An organic radical with 7 nuclei, in a field

An electron spin 1/2 has H = 60 Sᶻ + Σ A S·I (model values, MHz) with 1 × ³¹P (I = 1/2, A = 50), 2 × ¹H (I = 1/2, A = 15), 2 × ²H (I = 1, A = −5) and 2 × ¹H (I = 1/2, A = −12). Bound the lowest energy E at M = Sᶻ + Σ Iᶻ = −3, 0 and 3.

Bounds are rounded outwards (lower ones down, upper ones up), and the pieces' minima and the coefficients in Hψ/ψ are rounded down. Gains and percentages come from the printed bounds.

A star of bonds has no sign problem, so by Perron–Frobenius each group's total spin K is maximal in the lowest state, K = (1/2, 1, 2, 1). Give each a piece A S·K + βSᶻ − μm, with m = Sᶻ + Kᶻ. These sum to H − μM if Σβ = 60 + 3μ, and then E ≥ μM + the sum of their minima. Their lower Breit–Rabi levels are −A/4 − μm − ½√(A²(K+½)² + 2Aβm + β²), or AK/2 ± β/2 − μm in the stretched states m = ±(K+½). With μ = 0, β = (47, 13, 0, 0) gives E ≥ −46.812 − 18.500 − 5.000 − 6.000 = −76.312 at every M.

Barta's bound is E ≥ min Hψ/ψ for any ψ > 0, with the off-diagonal elements made negative. View a group as 2K qubits with n up, and take ψ = Π zⁿ. To the diagonal energy, flip-flops add −Σ|A|z(2K − n)/2 with the electron up, and −Σ|A|n/(2z) with it down.

M = −3. The basis state Sᶻ = −1/2, Kᶻ = (1/2, 0, −2, −1) gives E ≤ −(60 + 50×1/2 + 5×2 + 12×1)/2 = −53.5. With μ = −6 the minima are:
  A = 50, β = 42, at m = 0: −12.5 − ½√(50² + 42²) ≥ −45.150
  A = 15, β = 25, at m = −1/2: −3.75 − 3 − ½√(22.5² − 375 + 25²) ≥ −20.500
  A = −5, β = −13, at m = −5/2 (stretched): −5 + 6.5 − 15 ≥ −13.500
  A = −12, β = −12, at m = −3/2 (stretched): −6 + 6 − 9 ≥ −9.000
So E ≥ −45.150 − 20.500 − 13.500 − 9.000 + 18 = −70.15. With z = (2.28, 1.58, 0.169, 0.329), Hψ/ψ is at least:
  electron up, Σn = 1: −65.338 + 82n₁ + 19.35n₂ − 2.078n₃ − 4.026n₄, least at (0, 0, 0, 1): −69.364
  electron down, Σn = 2: −21 − 35.965n₁ − 12.247n₂ − 12.293n₃ − 12.238n₄, least at (1, 0, 1, 0): −69.258
So E ≥ −69.364 by Barta. Diagonalizing 13 states certifies [−62.1398, −62.1397], with ⟨Kᶻ⟩ ≈ (0.40, −0.01, −1.99, −0.99).

M = 0. The basis state Sᶻ = −1/2, Kᶻ = (1/2, 1, 0, −1) gives E ≤ −(60 + 50×1/2 + 15×1 + 12×1)/2 = −56. With μ = 1 the minima are:
  A = 50, β = 42.6, at m = 0: −12.5 − ½√(50² + 42.6²) ≥ −45.344
  A = 15, β = 10.5, at m = 1/2: −3.75 − 0.5 − ½√(22.5² + 157.5 + 10.5²) ≥ −18.161
  A = −5, β = 6.5, at m = −3/2: 1.25 + 1.5 − ½√(12.5² + 97.5 + 6.5²) ≥ −5.853
  A = −12, β = 3.4, at m = −3/2 (stretched): −6 − 1.7 + 1.5 ≥ −6.200
So E ≥ −45.344 − 18.161 − 5.853 − 6.200 = −75.558. With z = (1.87, 1.87, 1.87, 1.24), Hψ/ψ is at least:
  electron up, Σn = 4: −87.38 + 71.75n₁ + 21.525n₂ + 2.175n₃ + 1.44n₄, least at (0, 0, 2, 2): −80.15
  electron down, Σn = 5: −21 − 38.369n₁ − 11.511n₂ + 1.163n₃ + 1.161n₄, least at (1, 2, 0, 2): −80.069
So E ≥ −80.15 by Barta. Diagonalizing 34 states certifies [−64.354, −64.353], with ⟨Kᶻ⟩ ≈ (0.42, 0.97, −0.04, −0.94).

M = 3. The basis state Sᶻ = −1/2, Kᶻ = (1/2, 1, 2, 0) gives E ≤ −(60 + 50×1/2 + 15×1 − 5×2)/2 = −45. With μ = 4 the minima are:
  A = 50, β = 35, at m = 0: −12.5 − ½√(50² + 35²) ≥ −43.017
  A = 15, β = 7, at m = 1/2: −3.75 − 2 − ½√(22.5² + 105 + 7²) ≥ −18.598
  A = −5, β = 14, at m = 3/2: 1.25 − 6 − ½√(12.5² − 210 + 14²) ≥ −10.714
  A = −12, β = 16, at m = −1/2: 3 + 2 − ½√(18² + 192 + 16²) ≥ −8.893
So E ≥ −43.017 − 18.598 − 10.714 − 8.893 + 12 = −69.222. With z = (1.9, 3, 13, 6), Hψ/ψ is at least:
  electron up, Σn = 7: −273.5 + 72.5n₁ + 30n₂ + 30n₃ + 30n₄, least at (0, 2, 4, 1): −63.5
  electron down, Σn = 8: −21 − 38.158n₁ − 10n₂ + 2.307n₃ + 5n₄, least at (1, 2, 4, 1): −64.93
So E ≥ −64.93 by Barta. Diagonalizing 13 states certifies [−55.8280, −55.8279], with ⟨Kᶻ⟩ ≈ (0.39, 0.97, 1.96, 0.05).

Each bound's distance from the upper end of E's enclosure, relative to that end's gain below the basis state. The last two bounds optimize a log ψ that is quadratic in the n's:
M | gain | pieces | Barta | quadratic, lower | quadratic, upper
−3 | 8.6397 | 93% | 84% | −62.1398 (<0.01%) | −62.1397 (<0.01%)
0 | 8.353 | 134% | 189% | −65.28 (11%) | −64.340 (0.16%)
3 | 10.8279 | 124% | 84% | −55.8280 (<0.01%) | −55.8279 (<0.01%)